Three-spin clusters in a Heisenberg magnet on a graph of six sites and eleven bonds

Site i has spin sᵢ and spin vector Sᵢ (ħ = 1). Enclose the lowest eigenvalue E₀ of
  (a) H = S₁·S₂ + S₁·S₃ + S₁·S₄ + 3S₁·S₅ + 2S₂·S₅ + 3S₂·S₆ + 2S₃·S₅ + 3S₃·S₆ + 2S₄·S₅ + 3S₄·S₆ + 3S₅·S₆, with all spins 1/2
  (b) H = S₁·S₂ + S₁·S₃ + S₁·S₄ + S₁·S₅ + 3S₂·S₅ + S₂·S₆ + 3S₃·S₅ + S₃·S₆ + 3S₄·S₅ + S₄·S₆ + S₅·S₆, with all spins 1/2
  (c) H = S₁·S₂ + S₁·S₃ + S₁·S₄ + S₁·S₅ + S₂·S₅ + S₂·S₆ + S₃·S₅ + S₃·S₆ + S₄·S₅ + S₄·S₆ + S₅·S₆, with all spins 1/2

(a) Giving each term its own lowest eigenvalue, E₀ ≥ −18. On the doublets of three spins ½, the swaps 2Sᵢ·Sⱼ + ½ act as reflections in mirrors 60° apart. So a cluster with couplings u, v, w has the levels −(u + v + w)/4 ± R/2, with R² = u² + v² + w² − uv − uw − vw, and a quartet at (u + v + w)/4. Split H into these parts:
  S₁·S₂ + S₁·S₅ + S₂·S₅ has R² = 1 + 1 + 1 − 1 − 1 − 1 = 0, minimum −3/4
  S₁·S₃ + S₁·S₅ + S₃·S₅ has R² = 0, minimum −3/4
  S₁·S₄ + S₁·S₅ + S₄·S₅ has R² = 0, minimum −3/4
  S₂·S₆ + S₃·S₆ has R² = 1 + 1 − 1 = 1, minimum −1
  S₂·S₆ + S₄·S₆ has R² = 1, minimum −1
  S₂·S₅ + S₂·S₆ + S₅·S₆ has R² = 0, minimum −3/4
  S₃·S₆ + S₄·S₆ has R² = 1, minimum −1
  S₃·S₅ + S₃·S₆ + S₅·S₆ has R² = 0, minimum −3/4
  S₄·S₅ + S₄·S₆ + S₅·S₆ has R² = 0, minimum −3/4
The shared terms add up: 1 + 1 + 1 = 3 for S₁·S₅, S₂·S₆, S₃·S₆, S₄·S₆, S₅·S₆; 1 + 1 = 2 for S₂·S₅, S₃·S₅, S₄·S₅. So E₀ ≥ −15/2 = −7.5.

For an upper bound, take the state with
  S₂ + S₃ + S₄ (spin 3/2) and S₆ coupled to spin 1 up, with scalar product −5/4 and ⟨S₂ᶻ⟩ = ⟨S₃ᶻ⟩ = ⟨S₄ᶻ⟩ = 5/12, ⟨S₆ᶻ⟩ = −1/4
  the singlet S₁·S₅ = −3/4
In a group of sites at its largest spin p, Sᵢ acts as sᵢ/p times the group's spin, and an inner bond gives sᵢsⱼ. The moments follow from a rule: if spins p and q are coupled to total spin S with Sᶻ = S, the first has the mean z component [S(S+1) + p(p+1) − q(q+1)]/(2S + 2). A bond between separate factors of the state gives ⟨Sᵢᶻ⟩⟨Sⱼᶻ⟩. This gives ⟨H⟩ = 3·(−3/4) + 3·(−5/12) + 3·(−5/12) + 3·(−5/12) = −6.

Hence −7.5 ≤ E₀ ≤ −6, a gap of 25% of the trial energy's depth below the spectrum's mean (at 0). Numerically (uncertified) E₀ ≈ −6.2061, so the lower bound has 86% of the slack.

(b) Term by term, E₀ ≥ −51/4. Split H into these parts:
  (1/2)S₁·S₂ + (1/2)S₁·S₃ has R² = 1/4 + 1/4 − 1/4 = 1/4, minimum −1/2
  (1/2)S₁·S₂ + (1/2)S₁·S₅ + (1/2)S₂·S₅ has R² = 1/4 + 1/4 + 1/4 − 1/4 − 1/4 − 1/4 = 0, minimum −3/8
  (1/2)S₁·S₃ + (1/2)S₃·S₆ has R² = 1/4, minimum −1/2
  S₁·S₄ + (1/2)S₁·S₅ + S₄·S₅ has R² = 1 + 1/4 + 1 − 1/2 − 1 − 1/2 = 1/4, minimum −7/8
  (3/2)S₂·S₅ + (3/2)S₃·S₅ has R² = 9/4 + 9/4 − 9/4 = 9/4, minimum −3/2
  S₂·S₅ + S₂·S₆ + S₅·S₆ has R² = 0, minimum −3/4
  (3/2)S₃·S₅ + (3/2)S₄·S₅ has R² = 9/4, minimum −3/2
  (1/2)S₃·S₆ + (1/2)S₄·S₆ has R² = 1/4, minimum −1/2
  (1/2)S₄·S₅ + (1/2)S₄·S₆ has R² = 1/4, minimum −1/2
Here 1/2 + 1/2 = 1 for S₁·S₂, S₁·S₃, S₁·S₅, S₃·S₆, S₄·S₆; 1/2 + 3/2 + 1 = 3 for S₂·S₅; 1 + 3/2 + 1/2 = 3 for S₄·S₅; 3/2 + 3/2 = 3 for S₃·S₅. So E₀ ≥ −7.

For an upper bound, take the state with
  S₂ + S₃ + S₄ (spin 3/2) and S₁ + S₅ + S₆ (spin 3/2) coupled to spin 0, with scalar product −15/4
This gives ⟨H⟩ = −5/12 − 5/12 − 5/12 + 1/4 + 3·(−5/12) − 5/12 + 3·(−5/12) − 5/12 + 3·(−5/12) − 5/12 + 1/4 = −23/4 = −5.75.

Hence −7 ≤ E₀ ≤ −5.75, a gap of 22% of the trial energy's depth below the spectrum's mean (at 0). Numerically E₀ ≈ −5.7500, so the lower bound has all of the slack.

(c) Term by term, E₀ ≥ −33/4. Split H into these parts:
  (3/4)S₁·S₂ + (3/4)S₁·S₃ has R² = 9/16 + 9/16 − 9/16 = 9/16, minimum −3/4
  (1/4)S₁·S₂ + (1/4)S₁·S₅ + (1/4)S₂·S₅ has R² = 1/16 + 1/16 + 1/16 − 1/16 − 1/16 − 1/16 = 0, minimum −3/16
  (1/4)S₁·S₃ + (1/4)S₃·S₅ has R² = 1/16 + 1/16 − 1/16 = 1/16, minimum −1/4
  (3/4)S₁·S₄ + (3/4)S₁·S₅ + (3/4)S₄·S₅ has R² = 9/16 + 9/16 + 9/16 − 9/16 − 9/16 − 9/16 = 0, minimum −9/16
  (1/4)S₁·S₄ + (1/4)S₄·S₆ has R² = 1/16, minimum −1/4
  (1/4)S₂·S₆ + (1/4)S₄·S₆ has R² = 1/16, minimum −1/4
  (3/4)S₂·S₅ + (3/4)S₂·S₆ + (1/2)S₅·S₆ has R² = 9/16 + 9/16 + 1/4 − 9/16 − 3/8 − 3/8 = 1/16, minimum −5/8
  (1/4)S₃·S₅ + (1/4)S₄·S₅ has R² = 1/16, minimum −1/4
  (1/2)S₃·S₆ + (1/2)S₄·S₆ has R² = 1/4, minimum −1/2
  (1/2)S₃·S₅ + (1/2)S₃·S₆ + (1/2)S₅·S₆ has R² = 0, minimum −3/8
Here 3/4 + 1/4 = 1 for S₁·S₂, S₁·S₃, S₁·S₄, S₄·S₅; 1/4 + 3/4 = 1 for S₁·S₅, S₂·S₅, S₂·S₆; 1/4 + 1/4 + 1/2 = 1 for S₃·S₅, S₄·S₆; 1/2 + 1/2 = 1 for S₅·S₆, S₃·S₆. So E₀ ≥ −4.

For an upper bound, take the state with
  S₂ + S₃ + S₄ (spin 3/2) and S₁ + S₅ + S₆ (spin 3/2) coupled to spin 0, with scalar product −15/4
This gives ⟨H⟩ = −5/12 − 5/12 − 5/12 + 1/4 − 5/12 − 5/12 − 5/12 − 5/12 − 5/12 − 5/12 + 1/4 = −13/4 = −3.25.

Hence −4 ≤ E₀ ≤ −3.25, a gap of 23% of the trial energy's depth below the spectrum's mean (at 0). Numerically E₀ ≈ −3.2500, so the lower bound has all of the slack.